Casimir bounds for a Heisenberg magnet on the infinite square bilayer

Site i has spin sᵢ and spin vector Sᵢ (ħ = 1), for which its name also stands. Letters name the sites of a cell, subscripts give the cell's coordinates, and H is the sum of h over all translations. Enclose the ground-state energy per cell, e₀, for
  (a) h = 2a₀₀·a₁₀ + 2a₀₀·a₀₁ + 2b₀₀·b₁₀ + 2b₀₀·b₀₁ − a₀₀·b₀₀, with all spins 3/2
  (b) h = 3a₀₀·a₁₀ + 3a₀₀·a₀₁ + 3b₀₀·b₁₀ + 3b₀₀·b₀₁ + a₀₀·b₀₀, with all spins 1
  (c) h = 3a₀₀·a₁₀ + 3a₀₀·a₀₁ + 3b₀₀·b₁₀ + 3b₀₀·b₀₁ + a₀₀·b₀₀, with all spins 3/2

(a) Giving each term its own lowest eigenvalue, e₀ ≥ −129/4. Larger blocks can do better, and the addition of angular momenta solves some of them. Translates of a term count as the same term.

If the spins of two groups of sites add up to p ≥ q, the scalar product of their spin vectors is at least −q(p + 1). Allowing stars (a site with some of its neighbours), write h as the sum of the left sides in
  −a₀₀·b₀₀ ≥ −9/4
  a₁₁·(a₁₀ + a₀₁ + a₂₁ + a₁₂) ≥ −(3/2)·7 = −21/2
  b₁₁·(b₁₀ + b₀₁ + b₂₁ + b₁₂) ≥ −21/2
The shared terms add up: 1·2 = 2 for a₀₀·a₀₁, a₀₀·a₁₀, b₀₀·b₀₁, b₀₀·b₁₀. So e₀ ≥ −93/4 = −23.25. Allowing bipartite blocks (two groups with every bond between them) gains nothing.

For an upper bound, take the state, repeated under the translations (x, y) with x + y even, with
  a₀₀ᶻ = b₀₀ᶻ = −3/2, a₁₀ᶻ = b₁₀ᶻ = 3/2
A bond between separate factors of the state gives ⟨Sᵢᶻ⟩⟨Sⱼᶻ⟩. Two cells give e₀ ≤ [2·(−3/2)·(3/2) + 2·(−3/2)·(3/2) + 2·(−3/2)·(3/2) + 2·(−3/2)·(3/2) − (−3/2)·(−3/2) + 2·(3/2)·(−3/2) + 2·(3/2)·(−3/2) + 2·(3/2)·(−3/2) + 2·(3/2)·(−3/2) − (3/2)·(3/2)]/2 = −81/4 = −20.25.

Hence −23.25 ≤ e₀ ≤ −20.25, a gap of 15% of the trial energy's depth below the spectrum's mean (at 0).

(b) Term by term, e₀ ≥ −26.

Allowing stars, write h as the sum of the left sides in
  (1/2)a₁₁·(a₁₀ + a₀₁ + a₂₁ + a₁₂) ≥ −(1/2)·1·5 = −5/2
  a₁₁·(a₁₀ + a₀₁ + b₁₁ + a₂₁ + a₁₂) ≥ −1·6 = −6
  (3/2)b₁₁·(b₁₀ + b₀₁ + b₂₁ + b₁₂) ≥ −(3/2)·1·5 = −15/2
Here (1/2)·2 + 1·2 = 3 for a₀₀·a₀₁, a₀₀·a₁₀; (3/2)·2 = 3 for b₀₀·b₀₁, b₀₀·b₁₀. So e₀ ≥ −16. Allowing bipartite blocks gains nothing.

For an upper bound, take the state, repeated under the translations (x, y) with x + y even, with
  a₀₀ᶻ = b₁₀ᶻ = −1, a₁₀ᶻ = b₀₀ᶻ = 1
Two cells give e₀ ≤ [3·(−1) + 3·(−1) + 3·(−1) + 3·(−1) − 1 + 3·(−1) + 3·(−1) + 3·(−1) + 3·(−1) − 1]/2 = −13.

Hence −16 ≤ e₀ ≤ −13, a gap of 23% of the trial energy's depth below the spectrum's mean (at 0).

(c) Term by term, e₀ ≥ −195/4.

Allowing stars, write h as the sum of the left sides in
  (1/2)a₁₁·(a₁₀ + a₀₁ + a₂₁ + a₁₂) ≥ −(1/2)·(3/2)·7 = −21/4
  a₁₁·(a₁₀ + a₀₁ + b₁₁ + a₂₁ + a₁₂) ≥ −(3/2)·(17/2) = −51/4
  (3/2)b₁₁·(b₁₀ + b₀₁ + b₂₁ + b₁₂) ≥ −(3/2)·(3/2)·7 = −63/4
Here (1/2)·2 + 1·2 = 3 for a₀₀·a₀₁, a₀₀·a₁₀; (3/2)·2 = 3 for b₀₀·b₀₁, b₀₀·b₁₀. So e₀ ≥ −135/4 = −33.75. Allowing bipartite blocks gains nothing.

For an upper bound, take the state, repeated under the translations (x, y) with x + y even, with
  a₀₀ᶻ = b₁₀ᶻ = 3/2, a₁₀ᶻ = b₁₁ᶻ = −3/2
Two cells give e₀ ≤ [3·(3/2)·(−3/2) + 3·(3/2)·(−3/2) + 3·(−3/2)·(3/2) + 3·(−3/2)·(3/2) + (3/2)·(−3/2) + 3·(−3/2)·(3/2) + 3·(−3/2)·(3/2) + 3·(3/2)·(−3/2) + 3·(3/2)·(−3/2) + (−3/2)·(3/2)]/2 = −117/4 = −29.25.

Hence −33.75 ≤ e₀ ≤ −29.25, a gap of 15% of the trial energy's depth below the spectrum's mean (at 0).